27 spin-polarized electrons on Haldane's sphere at 2l = 42 with V₁ repulsion

N = 27 spin-polarized electrons share the 43 orbitals of one Landau level on a sphere, a finite shell with l = 21. That is the value 2l = (5/3) N − 3 of the Read–Rezayi ν = 3/5 state. With n_m the number of pairs of angular momentum 2l − m (m odd), and Haldane's pseudopotentials V_m as coefficients,
H = n₁.
Bound the ground-state energy E.

Bounds are rounded outwards (lower ones down, upper ones up), and the certificate's constant down. Gaps come from the printed numbers.

The 21 numbers n_m ≥ 0 sum to 351. Spread evenly over the pair states they give 32.26, the mean energy of all 2.6×10¹¹ states. The occupations 1100001111111110000001111111111000001111110 of the L_z orbitals give E ≤ 26.17. An unrestricted determinant (0.8 s) gives E ≤ 24.67. Gaps to the best upper bound are given as shares of the 7.59 gained below that mean.

Minimizing ⟨H⟩ over mean n_m, under conditions that every state obeys, bounds E from below. The rank-k density multipole has the square G_k = 27 + 2 Σ R_k(m) n_m ≥ 0, where the 6j symbol in R_k(m) = 43(−1)^m{21 21 42−m; 21 21 k} makes it a polynomial in x = (42 − m)(43 − m)/924 − 1: R₁ = x, R₂ = (924 x² + x − 308)/615. The 16 holes form h_m = n_m − (11/43) w_m ≥ 0 pairs in a channel of w_m states, so n₁ ≥ 913/43, n₃ ≥ 869/43, n₅ ≥ 825/43 and so on.
The G_k with k ≤ 5 leave the bound at the trivial 0.
With G₁, …, G₆ alone, the minimum 8.29 has n₁ ≈ 8.29, n₃ ≈ 82.83, n₉ ≈ 2.79, n₁₁ ≈ 127.09, n₂₃ ≈ 76.45, n₂₅ ≈ 32.88 and n₄₁ ≈ 20.67, where R₆ ≈ −0.375, −0.128, −0.033, −0.273, 0.207, −0.016, 0.955 and G₁ = G₂ = G₃ = G₄ = G₅ = G₆ = 0. Dually, with rounded multipliers, every V_m ≥ 0.1371 + 0.4383 R₁ + 0.6368 R₂ + 0.6944 R₃ + 0.5947 R₄ + 0.4117 R₅ + 0.1775 R₆, and Σ R_k n_m ≥ −13.5, so E ≥ 351·0.1371 − 13.5·2.9534 ≥ 8.25.
With G₁, …, G₈ alone, the minimum 11.64 has n₁ ≈ 11.649, n₃ ≈ 73.30, n₉ ≈ 64.05, n₁₁ ≈ 49.25, n₁₉ ≈ 53.45, n₂₁ ≈ 46.04, n₃₁ ≈ 32.42, n₃₃ ≈ 18.43 and n₄₁ ≈ 2.40, where R₈ ≈ −0.450, 0.312, −0.112, 0.206, −0.276, −0.093, −0.298, −0.415, 0.922 and G₁ = G₂ = G₃ = G₄ = G₅ = G₆ = G₇ = G₈ = 0. Dually, again with rounded multipliers, every V_m ≥ 0.1653 + 0.4685 R₁ + 0.6816 R₂ + 0.7513 R₃ + 0.6684 R₄ + 0.4793 R₅ + 0.2658 R₆ + 0.1024 R₇ + 0.0203 R₈, so E ≥ 351·0.1653 − 13.5·3.4376 ≥ 11.61.
Each row gives the bound, and the multipole that its minimum violates most, both from unrounded n_m.
conditions | E ≥ | gap | worst multipole | time
G_k, k ≤ 5 | 0.00 | 325% | G₆ = −155 | 5 ms
G_k, k ≤ 6 | 8.29 | 216% | G₁₅ = −120 | 7 ms
G_k, k ≤ 8 | 11.64 | 172% | G₁₁ = −63 | 10 ms
G_k, k ≤ 10 | 11.64 | 172% | G₁₁ = −63 | 10 ms
G_k, k ≤ 12 | 11.80 | 170% | G₁₃ = −64 | 20 ms
G_k, k ≤ 16 | 13.45 | 148% | G₁₇ = −52 | 70 ms
G_k, k ≤ 20 | 15.17 | 125% | G₂₈ = −29 | 0.1 s
G_k, k ≤ 28 | 15.23 | 124% | G₃₉ = −6.8 | 0.1 s
G_k, k ≤ 42 | 15.28 | 124% | all ≥ 0 | 0.4 s
all G_k, holes | 21.23 | 45% | all ≥ 0 | 4 s

A rounded certificate for the full linear program subtracts
h₁
from H, leaving the constant 21.23255 and pair energies ≥ 0.00000. So E ≥ 0 + 21.23255 ≥ 21.23. The best trial state's excess of 3.44 over that sits, by unrounded values, in h₁ (100%).

For cubic O, O†O + OO† has no three-body part, so it constrains the n_m too. Its positivity for O = a†a†a† (T1: 59 blocks up to 7×7, 0.2 s) leaves the bound as it is. Adding O = a†a†a (T2: 63 blocks up to 21×21, 0.6 s) leaves the bound as it is. In all, 21.23 ≤ E ≤ 24.67.

The mean n_m for m ≤ 19 at each optimum, and the structure factor from all the unrounded n_m (uncertified):
m | x | spread evenly | linear program | best trial
1 | 0.86 | 32.26 | 21.23 | 24.66
3 | 0.69 | 30.71 | 37.29 | 33.41
5 | 0.52 | 29.15 | 33.05 | 33.63
7 | 0.36 | 27.60 | 26.75 | 26.71
9 | 0.21 | 26.04 | 24.99 | 22.91
11 | 0.07 | 24.49 | 19.95 | 23.21
13 | −0.06 | 22.93 | 23.66 | 24.55
15 | −0.18 | 21.38 | 30.50 | 24.22
17 | −0.30 | 19.82 | 19.84 | 21.78
19 | −0.40 | 18.27 | 19.69 | 18.48
G_k/27 for k = 1, …, 12, linear program: 0, 0, 0, 0, 0.58, 0, 1.69, 0.91, 0, 1.49, 0.12, 0.60.
Best trial: 0.03, 0.08, 0.15, 0.22, 0.30, 0.45, 1.16, 0.61, 0.50, 0.51, 0.50, 0.50.

Adding ⟨H⟩ ≤ 24.67 and extremizing each quantity proves that every ground state has 28.00 ≤ ⟨n₃⟩ ≤ 43.44, 2.01 ≤ ⟨G₇⟩ ≤ 48.69 and G₁ ≤ 21.1. As L(L + 1) = 462 G₁, its angular momentum is L ≤ 98, out of a possible 216.